Quantum Max Cut on a graph with 7 vertices and 13 edges

On 7 qubits, hᵢⱼ = (1 − SWAPᵢⱼ)/2 projects on a singlet. Bound the top eigenvalue λ of Σ hᵢⱼ over the 13 edges 1–2, 1–4, 1–6, 2–3, 2–5, 2–7, 3–4, 3–6, 4–5, 4–7, 5–6, 5–7, 6–7.

Bounds are rounded outwards (lower ones down, upper ones up). Percentages come from the printed bounds, and the share of λ that the cut achieves is rounded down.

Any state's score bounds λ from below. A maximum cut, {1,3,5,7} | {2,4,6}, misses 5–7, and scores 12/2 as a product state. Singlets on the matching 2–7, 3–6, 4–5 leave 1/4 on the other edges, and score 3 + 10/4 = 5.5.

From above, a star of d edges has Σh ≤ (d+1)/2, so the positive parts of 2⟨h⟩ − 1 form a fractional matching. Its dual, yᵢ + yⱼ ≥ 1 with y = 1/2 on every vertex, gives λ ≤ (13 + 3.5)/2 = 8.25.

Squares of Hermitian operators are nonnegative, and expand by h² = h and {hᵢⱼ, hᵢₖ} = (hᵢⱼ + hᵢₖ − hⱼₖ)/2. Images are under the 24 symmetries generated by (4 6), (1 3), (5 7) and (2 4).
  (2 − (h₁₂ + h₁₄ + h₁₆))² = 4 − 2(h₁₂ + h₁₄ + h₁₆) − 0.5(h₂₄ + h₂₆ + h₄₆), weight 3, 2 images
  (5 − 2(h₁₂ + h₂₃ + h₂₅ + h₂₇))² = 25 − 10(h₁₂ + h₂₃ + h₂₅ + h₂₇) − 2(h₁₃ + h₁₅ + h₁₇ + h₃₅ + h₃₇ + h₅₇), weight 3, 3 images
  (3 − 2(h₂₅ + h₂₇ + h₅₇))² = 9 − 6(h₂₅ + h₂₇ + h₅₇), weight 1, 3 images
The weighted sum is ≥ 0, with constant 2×3×4 + 3×3×25 + 3×9 = 276. Dropping non-edges, each coefficient of −h should reach 36:
  1–2, 1–4, 1–6, 2–3, 3–4, 3–6: 3×2 + 3×10 = 36
  2–5, 2–7, 4–5, 4–7, 5–6, 6–7: 3×10 + 6 = 36
  5–7: 3×3×2 + 3×6 = 36
So λ ≤ 276/36 < 7.6667.

Diagonalization certifies 7.49999 ≤ λ ≤ 7.50001. Measured from the lower end, the stars are 10% off and these squares 2.2%. At level k of a hierarchy, a semidefinite program finds the best sum of squares of degree-k polynomials in Paulis or swaps:
  Pauli level 1 (6 moments): λ ≤ 11.5001, 53% off
  swap level 1 (20 moments): λ ≤ 7.50001, <0.001% off
  Pauli level 2 (20 moments): λ ≤ 7.50001, <0.001% off
  swap level 2 (31 moments, 0.2 s): λ ≤ 7.50001, <0.001% off

Total spin 7/2 scores 0. For each lower total spin S, the top eigenvalue, and its bound from swap level 1 with ⟨hS²⟩ = S(S+1)⟨h⟩ imposed:
  S = 5/2, irrep [6,1], dimension 7 − 1 = 6: 3.5; bound 3.501
  S = 3/2, irrep [5,2], dimension 21 − 7 = 14: 6; bound 6.001
  S = 1/2, irrep [4,3], dimension 35 − 21 = 14: 7.5; bound 7.501
Only S = 1/2 has a bound reaching λ.

By the printed squares alone, the cut achieves 6/7.6667 ≥ 78.2% of λ.